Is the CCSD density matrix that of any state? Isocyanogen (CNCN) with C1–N1 at 1.7 Å, (8e, 8o)

The model geometry is linear, with these bond lengths in Å: C1–N1 1.16; C1–N2 1.31; C2–N2 1.19. From there C1–N1 is set to 1.7 Å, the pieces moving rigidly. H is the Coulomb Hamiltonian of 8 electrons in the 8 natural orbitals of a ¹A₁ CASSCF/def2-SVP solution, with 9 inner orbitals (7 a₁, 1 b₁, 1 b₂) kept full. This finite model is defined by its integrals in double precision, and its lower bounds say nothing about the continuum.

Orbitals (C2v labels; main atomic weights):
1 (a₁): σ(C1–N2); N2 2p 41%, C1 2p 21%, C1 2s 20%
2 (a₁): σ(C1–N1); N1 2p 45%, C1 2s 33%
3 (b₁), 4 (b₂): π(C1–N1); N1 2p 58%, C1 2p 39%
5 (b₁), 6 (b₂): π*(C1–N1); C1 2p 51%, N1 2p 42%
7 (a₁): σ*(C1–N1); N1 2p 52%, C1 2s 32%
8 (a₁): σ*(C1–N2); C1 2p 42%, N2 2s 21%, N2 2p 18%

The determinant Φ with occupations |22220000⟩ lies at −184.0855 hartree. E is H's lowest singlet eigenvalue, in millihartree (mEh) from there, and −E will be called the correlation energy. Which positivity conditions do the CCSD moments break, and does that take the CCSD energy below E?

Energy bounds are rounded outwards (lower ones down, upper ones up), and the Hartree–Fock, MP2, CCSD and CCSD(T) energies towards E. The bounds' gaps, and the percentages that follow, come from the printed numbers.

⟨H⟩ is linear in the one- and two-electron density matrices (the moments), so its minimum under conditions that every state obeys is a lower bound, here certified in interval arithmetic. The minimizing moments are called the optimum. With annihilators a, occupations n = a†a and their total N, ⟨B†B⟩ ≥ 0 for any linear combination B of monomials aa (D), a†a† (Q) or a†a (G). For aaa (T1) or a†aa (T2), the three-electron terms cancel in ⟨B†B + BB†⟩ ≥ 0. The moments are spin-invariant, and obey the sum rules ⟨X(N − 8)⟩ = ⟨XS_z⟩ = 0 for X = 1 or a†a.

Full CI (492 ¹A₁ functions) gives a state Ψ with the leading weights |22220000⟩ 0.731, |22022000⟩ 0.058, |22200200⟩ 0.058, |22111100⟩ 0.049, |21121010⟩ 0.024, |21210110⟩ 0.024. Ψ proves E ≤ −266.86 and is numerically exact, so a lower bound's gap to that is its own slack. MP2, CCSD (iterated from the CISD amplitudes) and CCSD(T) are floating-point values for the same H, on the restricted Hartree–Fock solution that Φ relaxes to. Its HOMO–LUMO gap is 0.44 hartree. In mEh from Φ, it lies at −13.03, MP2 at −197.82, CCSD at −255.85 and CCSD(T) at −274.97.

The CCSD moments are symmetrized matrix elements between its left (Λ) and right states. They obey the sum rules and give its energy, but since the two states differ, squares need not be positive. Like the optima, they are uncertified. In this selection, n with no arrow counts both spins, and S is an orbital's spin.
rounded mean of | Ψ | CCSD | DQG+T1+T2 | DQG
n₁ | 1.987 | 1.988 | 1.987 | 1.981
n₂ | 1.897 | 1.911 | 1.893 | 1.887
n₃ | 1.752 | 1.767 | 1.746 | 1.750
n₄ | 1.752 | 1.802 | 1.746 | 1.750
n₅ | 0.248 | 0.233 | 0.253 | 0.248
n₆ | 0.248 | 0.197 | 0.253 | 0.248
n₇ | 0.106 | 0.093 | 0.111 | 0.118
n₈ | 0.011 | 0.011 | 0.011 | 0.016
a†₅↑a†₅↓a₃↓a₃↑ | −0.253 | −0.254 | −0.251 | −0.253
a†₇↑a†₇↓a₂↓a₂↑ | −0.124 | −0.115 | −0.125 | −0.127
a†₈↑a†₈↓a₁↓a₁↑ | −0.058 | −0.058 | −0.059 | −0.075
S₃·S₄ | −0.038 | −0.045 | −0.042 | −0.041
S₂·S₃ | −0.020 | −0.020 | −0.022 | −0.023

An eigenvalue is the least value of a condition's mean square over B with coefficients of norm 1. For the CCSD moments:
condition | eigenvalue | its operator B
D | −0.010 | 0.89 a₆↓a₆↑ − 0.36 a₅↓a₅↑ + 0.23 a₄↓a₄↑ − 0.11 a₇↓a₇↑ + …
Q | −0.010 | 0.88 a†₄↑a†₄↓ − 0.37 a†₃↑a†₃↓ + 0.23 a†₆↑a†₆↓ − 0.10 a†₅↑a†₅↓ + …
G | −0.016 | 0.52 a†₄↑a₆↑ + 0.52 a†₄↓a₆↓ + 0.35 a†₃↑a₅↑ + 0.35 a†₃↓a₅↓ + 0.26 a†₂↑a₇↑ + …
T1 | −0.0069 | 0.78 a₈↑a₄↓a₄↑ − 0.34 a₈↑a₃↓a₃↑ + 0.29 a₇↑a₄↓a₄↑ − 0.21 a₆↑a₄↓a₂↑ + 0.20 a₈↑a₆↓a₆↑ + …
T2 | −0.024 | 0.47 n₆↑a₄↑ + 0.33 n₆↓a₄↑ + 0.26 a†₄↓a₆↓a₄↑ − 0.25 a†₄↓a₆↓a₆↑ − 0.20 a†₅↓a₆↓a₃↑ + …

CCSD violates D, for example on orbitals 4 [π(C1–N1)] and 6 [π*(C1–N1)]. Take B₁ = a₄↓a₄↑ and B₂ = a₆↓a₆↑.
rounded mean of | Ψ | CCSD
B₁†B₁ = n₄↑n₄↓ | 0.835 | 0.854
B₂†B₂ = n₆↑n₆↓ | 0.082 | 0.052
B₁†B₂ = a†₄↑a†₄↓a₆↓a₆↑ | −0.253 | −0.228
In the last column the cross term's size exceeds the Cauchy–Schwarz limit √(0.854×0.052) = 0.211. For B = B₁ + 4B₂, ⟨B†B⟩ = 0.854 + 16×0.052 − 8×0.228 = −0.138, against 0.123 in Ψ.

CCSD violates Q, for example on orbitals 4 [π(C1–N1)] and 6 [π*(C1–N1)]. Take B₁ = a†₆↑a†₆↓ and B₂ = a†₄↑a†₄↓.
rounded mean of | Ψ | CCSD
B₁†B₁ = (1−n₆↑)(1−n₆↓) = 1 − n₆↑ − n₆↓ + n₆↑n₆↓ | 0.835 | 0.855
B₂†B₂ = (1−n₄↑)(1−n₄↓) = 1 − n₄↑ − n₄↓ + n₄↑n₄↓ | 0.083 | 0.053
B₁†B₂ = a₆↓a₆↑a†₄↑a†₄↓ = a†₄↑a†₄↓a₆↓a₆↑ | −0.253 | −0.228
In the last column the cross term's size exceeds the Cauchy–Schwarz limit √(0.855×0.053) = 0.213. For B = B₁ + 4B₂, ⟨B†B⟩ = 0.855 + 16×0.053 − 8×0.228 = −0.121, against 0.139 in Ψ.

CCSD violates G, for example on orbitals 3, 4 [π(C1–N1)] and 5, 6 [π*(C1–N1)]. Take B₁ = a†₆↓a₃↓ and B₂ = a†₄↑a₅↑.
rounded mean of | Ψ | CCSD
B₁†B₁ = n₃↓(1−n₆↓) = n₃↓ − n₃↓n₆↓ | 0.784 | 0.797
B₂†B₂ = (1−n₄↑)n₅↑ = n₅↑ − n₄↑n₅↑ | 0.032 | 0.012
B₁†B₂ = a†₃↓a₆↓a†₄↑a₅↑ = −a†₃↓a†₄↑a₆↓a₅↑ | 0.107 | 0.115
In the last column the cross term's size exceeds the Cauchy–Schwarz limit √(0.797×0.012) = 0.098. For B = B₁ − 6B₂, ⟨B†B⟩ = 0.797 + 36×0.012 − 12×0.115 = −0.151, against 0.652 in Ψ.

CCSD violates T1, for example on orbitals 1 [σ(C1–N2)], 4 [π(C1–N1)] and 6 [π*(C1–N1)]. Take B₁ = a₄↓a₄↑a₁↑ and B₂ = a₆↓a₆↑a₁↑ (braces are anticommutators).
rounded mean of | Ψ | CCSD
{B₁†, B₁} = n₁↑n₄↑n₄↓ + (1−n₁↑)(1−n₄↑)(1−n₄↓) = 1 − n₁↑ − n₄↑ − n₄↓ + n₁↑n₄↑ + n₁↑n₄↓ + n₄↑n₄↓ | 0.8302 | 0.8487
{B₂†, B₂} = n₁↑n₆↑n₆↓ + (1−n₁↑)(1−n₆↑)(1−n₆↓) | 0.0864 | 0.0577
{B₁†, B₂} = [n₁↑ + (1−n₁↑)]a†₄↑a†₄↓a₆↓a₆↑ = a†₄↑a†₄↓a₆↓a₆↑ | −0.2528 | −0.2277
In the last column the cross term's size exceeds the Cauchy–Schwarz limit √(0.8487×0.0577) = 0.2213. For B = B₁ + 4B₂, ⟨B†B + BB†⟩ = 0.8487 + 16×0.0577 − 8×0.2277 = −0.0497, against 0.1902 in Ψ.

CCSD violates T2, for example on orbitals 4 [π(C1–N1)], 6 [π*(C1–N1)] and 8 [σ*(C1–N2)]. Take B₁ = a†₈↓a₄↓a₄↑ and B₂ = a†₈↓a₆↓a₆↑.
rounded mean of | Ψ | CCSD
{B₁†, B₁} = n₄↑n₄↓(1−n₈↓) + (1−n₄↑)(1−n₄↓)n₈↓ = n₈↓ + n₄↑n₄↓ − n₄↑n₈↓ − n₄↓n₈↓ | 0.831 | 0.849
{B₂†, B₂} = n₆↑n₆↓(1−n₈↓) + (1−n₆↑)(1−n₆↓)n₈↓ | 0.086 | 0.057
{B₁†, B₂} = [(1−n₈↓) + n₈↓]a†₄↑a†₄↓a₆↓a₆↑ = a†₄↑a†₄↓a₆↓a₆↑ | −0.253 | −0.228
In the last column the cross term's size exceeds the Cauchy–Schwarz limit √(0.849×0.057) = 0.220. For B = B₁ + 4B₂, ⟨B†B + BB†⟩ = 0.849 + 16×0.057 − 8×0.228 = −0.063, against 0.183 in Ψ.

The lower bounds L are:
conditions | L | gap over −E | seconds
DQ | −1631.60 | 511% | 0.05
DQG | −292.71 | 9.7% | 0.09
DQG+T1 | −281.17 | 5.4% | 0.2
DQG+T1+T2 | −271.42 | 1.7% | 1.3
Each comes with an identity ⟨H⟩ − L = a sum of squares, which holds for any moments that obey the sum rules. Split by condition, the certificates found give, in mEh:
certificate | moments | D | Q | G | T1 | T2 | rounding | ⟨H⟩ − L
DQ | Ψ | 660.95 | 703.79 | – | – | – | 0.00 | 1364.74
DQ | CCSD | 659.09 | 716.66 | – | – | – | 0.00 | 1375.75
DQG | Ψ | 2.70 | 4.10 | 19.03 | – | – | 0.02 | 25.85
DQG | CCSD | 2.03 | 3.32 | 31.51 | – | – | 0.00 | 36.86
DQG+T1 | Ψ | 0.80 | 0.89 | 7.46 | 5.15 | – | 0.01 | 14.31
DQG+T1 | CCSD | −0.34 | −0.03 | 21.93 | 3.75 | – | 0.01 | 25.32
DQG+T1+T2 | Ψ | 0.01 | 0.06 | 1.70 | 0.00 | 2.78 | 0.01 | 4.56
DQG+T1+T2 | CCSD | 0.00 | 0.06 | 11.04 | 0.00 | 4.47 | 0.00 | 15.57

CCSD is at least 11.01 mEh above E (about 4.1% of −E), although no state has its moments. Only DQG+T1+T2 shows that CCSD(T) is below E, and puts it at least 3.55 mEh below (about 1.3% of −E). MP2 is at least 69.04 mEh above E (about 26% of −E).